Bottom of the lowest band, from local energies, in a simple cubic lattice with space group Pm3̄n

A particle in the infinite continuum has H = −∇² + V, where

V = 2.5 C₁ − 5 C₂
C₁ = cos 2x cos y − cos 2x cos z + cyclic
C₂ = cos 2x cos y cos z + cyclic

Lengths are in units of a/2π and energies of (2πħ/a)²/2m, for a cube of side a. Reciprocal vectors G = (h, j, l) have integer entries, and |G|² = h² + j² + l². Bound the least energy E₀, which is measured from V's mean. “+ cyclic” adds the two images, under x → y → z → x, of all the terms before it in its sum.

Bounds are rounded outwards (lower ones down, upper ones up). Percentages come from the printed numbers.

Term by term V ≥ −(2.5×6 + 5×3) = −30, and subdividing the cell proves V ≥ v = −15.1. To improve on E₀ ≥ −15.1, write H = (∇ + ∇S)†·(∇ + ∇S) + ε, with S real and periodic. Here ε = V + ∇²S − |∇S|² is the local energy of exp(−S). The first term is nonnegative and annihilates exp(−S), so min ε ≤ E₀ ≤ max ε (Barta).

Build S from C₁ and C₂. Each symmetrized wave C below has −∇²C = tC, so its coefficient in ∇Cᵢ·∇Cⱼ is that in CᵢCⱼ times (tᵢ + tⱼ − t)/2.

wave | t | size at most
C₁ | 5 | 6
C₂ | 6 | 3
C₃ = cos(x + y) + cos(x − y) + cyclic | 2 | 6
C₄ = cos 2x + cos 2y + cos 2z | 4 | 3
C₅ = cos(2x + 2y) + cos(2x − 2y) + cyclic | 8 | 6
C₆ = cos 3x cos y + cos 3x cos z + cyclic | 10 | 6
C₇ = cos 2x cos 2y cos 2z | 12 | 1
C₈ = cos 3x cos 2y − cos 3x cos 2z + cyclic | 13 | 6
C₉ = cos 3x cos 2y cos z + cos 3x cos y cos 2z + cyclic | 14 | 6
C₁₀ = cos 4x + cos 4y + cos 4z | 16 | 3
C₁₁ = cos 4x cos y − cos 4x cos z + cyclic | 17 | 6
C₁₂ = cos 4x cos y cos z + cyclic | 18 | 3
C₁₃ = cos(3x + 3y) + cos(3x − 3y) + cyclic | 18 | 6
C₁₄ = cos 4x cos 2y + cos 4x cos 2z + cyclic | 20 | 6
C₁₅ = cos 4x cos 2y cos z − cos 4x cos y cos 2z + cyclic | 21 | 6
C₁₆ = cos 3x cos 3y cos 2z + cyclic | 22 | 3
C₁₇ = cos 4x cos 2y cos 2z + cyclic | 24 | 3

C₁² = 3/2 − (3/4) C₃ + (1/2) C₄ + 2 C₂ − (1/2) C₅ − (1/2) C₆ − 3 C₇ + C₉ + (1/2) C₁₀ − C₁₂ − (1/4) C₁₃ + (1/4) C₁₄, so |∇C₁|² = 15/2 − 3 C₃ + (3/2) C₄ + 4 C₂ − (1/2) C₅ + 3 C₇ − 2 C₉ − (3/2) C₁₀ + 4 C₁₂ + C₁₃ − (5/4) C₁₄
C₁C₂ = (1/2) C₁ − (1/4) C₈ − (1/4) C₁₁ + (1/4) C₁₅, so ∇C₁·∇C₂ = (3/2) C₁ + (1/4) C₈ + (3/4) C₁₁ − (5/4) C₁₅
C₂² = 3/8 + (1/8) C₃ + (1/4) C₄ + (1/4) C₂ + (1/16) C₅ + (1/4) C₆ + (1/4) C₉ + (1/8) C₁₀ + (1/8) C₁₃ + (1/8) C₁₄ + (1/4) C₁₆ + (1/8) C₁₇, so |∇C₂|² = 9/4 + (5/8) C₃ + C₄ + (3/4) C₂ + (1/8) C₅ + (1/4) C₆ − (1/4) C₉ − (1/4) C₁₀ − (3/8) C₁₃ − (1/2) C₁₄ − (5/4) C₁₆ − (3/4) C₁₇

For S = s₁C₁ + s₂C₂, ε has mean −7.5 s₁² − 2.25 s₂², and its terms include C₁ times 2.5 − 5 s₁ − 3 s₁s₂ and C₂ times −5 − 6 s₂ − 4 s₁² − 0.75 s₂².

The coefficients 0.5 and −5/6 would make ∇²S cancel V. Tuned for a term-by-term estimate, S = 0.13 C₁ − 0.28 C₂ gives
ε = −0.30315 + 1.9592 C₁ − 3.4464 C₂ + 0.0017 C₃ − 0.10375 C₄ − 0.00135 C₅ − 0.0196 C₆ − 0.0507 C₇ + 0.0182 C₈ + 0.0534 C₉ + 0.04495 C₁₀ + 0.0546 C₁₁ − 0.0676 C₁₂ + 0.0125 C₁₃ + 0.060325 C₁₄ − 0.091 C₁₅ + 0.098 C₁₆ + 0.0588 C₁₇.
The waves add up to at most 25.141 in size, so E₀ ≥ −25.45, which is no better than v.

Tuned for the true minimum, S = 0.33 C₁ − 0.43 C₂ gives
ε = −1.232775 + 1.2757 C₁ − 2.994275 C₂ + 0.2111375 C₃ − 0.34825 C₄ + 0.0313375 C₅ − 0.046225 C₆ − 0.3267 C₇ + 0.07095 C₈ + 0.264025 C₉ + 0.209575 C₁₀ + 0.21285 C₁₁ − 0.4356 C₁₂ − 0.0395625 C₁₃ + 0.228575 C₁₄ − 0.35475 C₁₅ + 0.231125 C₁₆ + 0.138675 C₁₇.
At (0, 0, 0), ε ≈ −7.26, and subdivision proves −7.35 ≤ ε ≤ 3.7 everywhere.

Since min ε is concave in S, it can be maximized numerically, and then proved by subdivision. The listed waves join S in order of their terms' sizes in the last ε above. The shortfall is measured from the upper end of −5.322 ≤ E₀ ≤ −5.321, which Ritz's method and a Schur complement give in 712 fully symmetric functions (the ground state is positive, so it has that symmetry).

waves in S | rounded coefficients of C₁, C₂ | E₀ ≥ | relative shortfall | time
C₁ and C₂ | 0.33, −0.43 | −7.34 | 38% | 1.5 s
+ C₉, C₁₅ | 0.36, −0.53 | −6.86 | 29% | 0.8 s
+ C₁₁, C₁₂, C₁₄ | 0.40, −0.53 | −6.14 | 15% | 0.9 s
+ C₃, C₄, C₈, C₁₀, C₁₆ | 0.41, −0.64 | −5.79 | 8.8% | 1.1 s
+ C₅, C₆, C₇, C₁₃, C₁₇ | 0.45, −0.65 | −5.61 | 5.4% | 1.3 s

The dual of the first row minimizes the energy over densities subject only to the uncertainty relation ⟨−∇²⟩ ≥ (25/4) ⟨C₁⟩²/⟨15/2 − 3 C₃ + (3/2) C₄ + 4 C₂ − (1/2) C₅ + 3 C₇ − 2 C₉ − (3/2) C₁₀ + 4 C₁₂ + C₁₃ − (5/4) C₁₄⟩ and those for other mixtures of C₁ and C₂. These means are uncertified:

mean of | relaxed density | ground state
C₁ | −2.3 | −2.5
C₂ | 0.95 | 0.62
−∇² | 3.1 | 4.1

Second-order perturbation theory gives −2.5²×(3/2)/5 − 5²×(3/8)/6 ≈ −3.438, which is provably too high, by about 35% of |E₀|.